A lower bound on the ³P energy of Cl¹³⁺, starting from three moments of the distance between electrons

In Cl¹³⁺, N = 4 electrons move around a fixed nucleus of charge Z = 17. In atomic units their nonrelativistic Hamiltonian is H = Σ h_i + Σ 1/r_ij, with h = −½∇² − Z/r and the second sum over the 6 pairs. We bound E, the lowest energy with total spin S = 1, orbital angular momentum L = 1 and even parity, in the continuum and not just in a basis set. H conserves those and the z components of S and L, so we fix them all. States and levels of H always mean those of this sector. Working is shown rounded, but the final bounds have been verified in interval arithmetic from the exact integrals. Bounds on E are rounded outwards, and the windows between them come from the printed numbers. Some other working uses unrounded values, so its last digits may not match, and a number printed as zero may only be small.

Shells and pairs
The levels of h are −Z²/2n², which is −144.5 for the K shell (1s) and −36.125 for the L shell (2s and 2p). Call everything orthogonal to them external, or X. There h ≥ −Z²/18 = −16.06. The lowest occupation of the shells is K²L², with a one-electron energy of −(5/4)Z² = −361.25. Its only ³P term comes from the configuration 1s² 2p².

The mean of any function of r₁₂ in a pair state is a combination of the direct and exchange radial integrals F^k and G^k of its k-th Legendre component. For Z = 1 these are:
integral | r₁₂ | 1/r₁₂ | 1/r₁₂²
F⁰(1s,1s) | 35/16 | 5/8 | 2/3
F⁰(1s,2s) | 1007/162 | 17/81 | 0.09007
G⁰(1s,2s) | −896/19683 | 16/729 | 512/10935
F⁰(1s,2p) | 2549/486 | 59/243 | 0.08833
G¹(1s,2p) | −896/2187 | 112/2187 | 256/3645
F⁰(2p,2p) | 1815/256 | 93/512 | 11/210
F²(2p,2p) | −165/256 | 45/512 | 2/21

They scale as 1/Z, Z and Z². Here are the pair states at Z = 17, with the mean number of pairs that the ³P term has in each.
pair | number | integrals | ⟨r₁₂⟩ | ⟨1/r₁₂⟩ | ⟨1/r₁₂²⟩
1s² ¹S | 1 | F⁰ | 0.1287 | 10.62 | 192.7
1s2s ¹S | 0 | F⁰ + G⁰ | 0.3630 | 3.941 | 39.56
1s2s ³S | 0 | F⁰ − G⁰ | 0.3683 | 3.195 | 12.50
1s2p ¹P° | 1 | F⁰ + (1/3)G¹ | 0.3005 | 4.418 | 32.29
1s2p ³P° | 3 | F⁰ − (1/3)G¹ | 0.3166 | 3.837 | 18.76
2p² ³P | 1 | F⁰ − (1/5)F² | 0.4246 | 2.789 | 9.633

The upper bound
Summed over the pairs, the repulsion is 10.62 + 4.418 + 3·3.837 + 2.789 = 29.34, so the hydrogenic state has the energy −331.91. With Z − q in place of Z in its orbitals, it has −(5/4)(Z² − q²) + 1.726(Z − q). That is least at q = 0.690, and gives E ≤ −332.50. Hydrogenic orbitals with the separate charges 16.6 for 1s and 15 for 2p give E ≤ −333.01.

A first lower bound
Bazley's inequality says that 1/r₁₂ ≥ Π(Π r₁₂ Π)⁻¹Π for any projector Π on pair states. For each pair we may choose Π according to where the other electrons are, since that commutes with everything that acts on the pair. Take Π to project on the KK, KL or LL pair states, whichever makes the number of K electrons 2. The resulting Hamiltonian conserves the occupation of the shells. With two K electrons, each pair within the K and L shells keeps a repulsion of 1/⟨r₁₂⟩. All other pairs keep nothing.

In K²L² the repulsion kept is 7.771 + 3.328 + 3·3.159 + 2.355 = 22.93, which gives an energy of −338.32. In K²LX, the K and L electrons must have spin 1/2. Of such terms, 1s² 2s ²S keeps the least repulsion, 7.771 + (1/2)·2.755 + (3/2)·2.715 = 13.22. In the same way, each other occupation that occurs in the sector has a floor under its energy.
occupation | one-electron energy ≥ | lowest term | repulsion kept | floor
K²LX | −341.18 | 1s² 2s ²S | 13.22 | −327.96
K²X² | −321.11 | 1s² ¹S | 7.77 | −313.34
KL³ | −252.88 | – | 0 | −252.88
KL²X | −232.81 | – | 0 | −232.81
KLX² | −212.74 | – | 0 | −212.74
L⁴ | −144.50 | – | 0 | −144.50
L³X | −124.43 | – | 0 | −124.43
L²X² | −104.36 | – | 0 | −104.36
Of the remaining occupations that symmetry doesn't rule out, KX³ has the lowest floor, −192.67.
Every floor is higher, so E ≥ −338.32.

Spending the spare energy
The other occupations have energy to spare, and we can trade it for more repulsion in the lowest one. Write V = 1/r₁₂, W = Π(Π r₁₂ Π)⁻¹Π and Q = 1 − Π. Bazley's inequality loses Δ = ΠVΠ − W. For any operator Y, expanding (1 − r₁₂Y)†V(1 − r₁₂Y) ≥ 0 gives V ≥ Y + Y† − Y†r₁₂Y. With Y = (1 − τ)W + τVΠ, that is V ≥ ΠVΠ − (1 − τ)²Δ + τ(QVΠ + ΠVQ). The last term takes the pair out of Π, and we remove it by completing a square with any κ > 0:
V ≥ ΠVΠ − (1 − τ)²Δ − τ²σ²/κ − κQ, where σ² = ΠV²Π − (ΠVΠ)².
The best τ is Δκ/(Δκ + σ²), which recovers τΔ. In return, a pair that is outside Π now attracts with strength κ. We use this only where the other electrons' shells are those of K²L² less a pair in Π, with its own κ and τ for KK, KL and LL pairs, and keep Bazley's inequality elsewhere.

For example, 1s2p ³P° has Δ = 3.837 − 1/0.3166 = 0.678 and σ² = 18.76 − 3.837² = 4.04. For small κ a class of pairs recovers about κΔ²/σ². Q can be divided as well. Let a pair with both electrons external pay κ′ in place of κ. If σ′² is the share of σ² that comes from such states, then σ²/κ becomes (σ² − σ′²)/κ + σ′²/κ′. Finding σ′² takes further exact integrals, beyond the three moments. Summed over the pairs:
pairs | Δ | σ² | σ′² | Δ²/σ²
KK | 2.85 | 79.8 | 55.4 | 0.10
KL | 3.12 | 24.9 | 9.26 | 0.39
LL | 0.434 | 1.85 | 1.04 | 0.10

Each other occupation pays for every pair whose removal leaves the same shells as removing a pair from K²L². Its spare energy, the height of its floor above −338.32, has to cover both that payment and the gain in the bound.
occupation | spare energy | payment
K²LX | 10.36 | 2κ_KL + κ_LL
K²X² | 24.98 | κ′_LL
KL³ | 85.44 | 3κ_KK + 3κ_KL
KL²X | 105.5 | κ_KK + 2κ_KL
KLX² | 125.6 | κ′_KL
L⁴ | 193.8 | 6κ_KK
L³X | 213.9 | 3κ_KK
L²X² | 234.0 | κ′_KK

The occupation with the least to spare for each payment is K²LX. A unit of its spare energy buys at first 0.39/2 = 0.20 from KL pairs or 0.10 from LL pairs, if κ′ = κ. It pays nothing for KK pairs, so only the other occupations limit κ_KK. We optimize the prices in several forms, to two digits, and note which occupation has the least left over.
form | κ_KK | κ_KL | κ_LL | κ′_KK | κ′_KL | κ′_LL | least left over | gain
all equal | 3 | 3 | 3 | 3 | 3 | 3 | K²LX | 1.31
only KK pairs | 28 | 0 | 0 | 28 | 0 | 0 | KL³ | 1.43
only KK and KL pairs | 23 | 4 | 0 | 23 | 4 | 0 | K²LX | 2.33
only KK and LL pairs | 27 | 0 | 8.6 | 27 | 0 | 8.6 | K²LX | 1.69
κ′ = κ in each class | 24 | 3.6 | 0.64 | 24 | 3.6 | 0.64 | K²LX | 2.35
all free | 24 | 3.1 | 0.81 | 230 | 120 | 21 | K²LX | 3.29

The proof
KK pairs: σ²/κ is 24.4/24 + 55.4/230 = 1.26, so take τ = 0.69 ≈ 2.85/(2.85 + 1.26). The loss is 0.31²·2.85 + 0.69²·1.26 = 0.873.
KL pairs: σ²/κ is 15.6/3.1 + 9.26/120 = 5.12, so take τ = 0.38 ≈ 3.12/(3.12 + 5.12). The loss is 0.62²·3.12 + 0.38²·5.12 = 1.94.
LL pairs: σ²/κ is 0.812/0.81 + 1.04/21 = 1.05, so take τ = 0.29 ≈ 0.434/(0.434 + 1.05). The loss is 0.71²·0.434 + 0.29²·1.05 = 0.307.
So K²L² keeps a repulsion of 29.34 − 3.12 = 26.22, for an energy of −335.03. After paying, the lowest other floors are −327.96 − 2·3.1 − 0.81 = −334.97 for K²LX, −104.36 − 230 = −334.36 for L²X² and −313.34 − 21 = −334.34 for K²X².

Result
−335.03 ≤ E ≤ −333.01. The window of 2.02 is 6.9% of the hydrogenic state's repulsion, where Bazley's inequality alone left 5.31. For comparison, we try the hydrogenic states of four other terms, each at its best q. Only 1s² 2s² with 1s² 2p² ¹S comes out below our window. It has a repulsion of 1.559Z, so with q = 0.624 its energy is at most −335.22. That proves that the lowest ³P state lies at least 0.19 above the lowest ¹S state.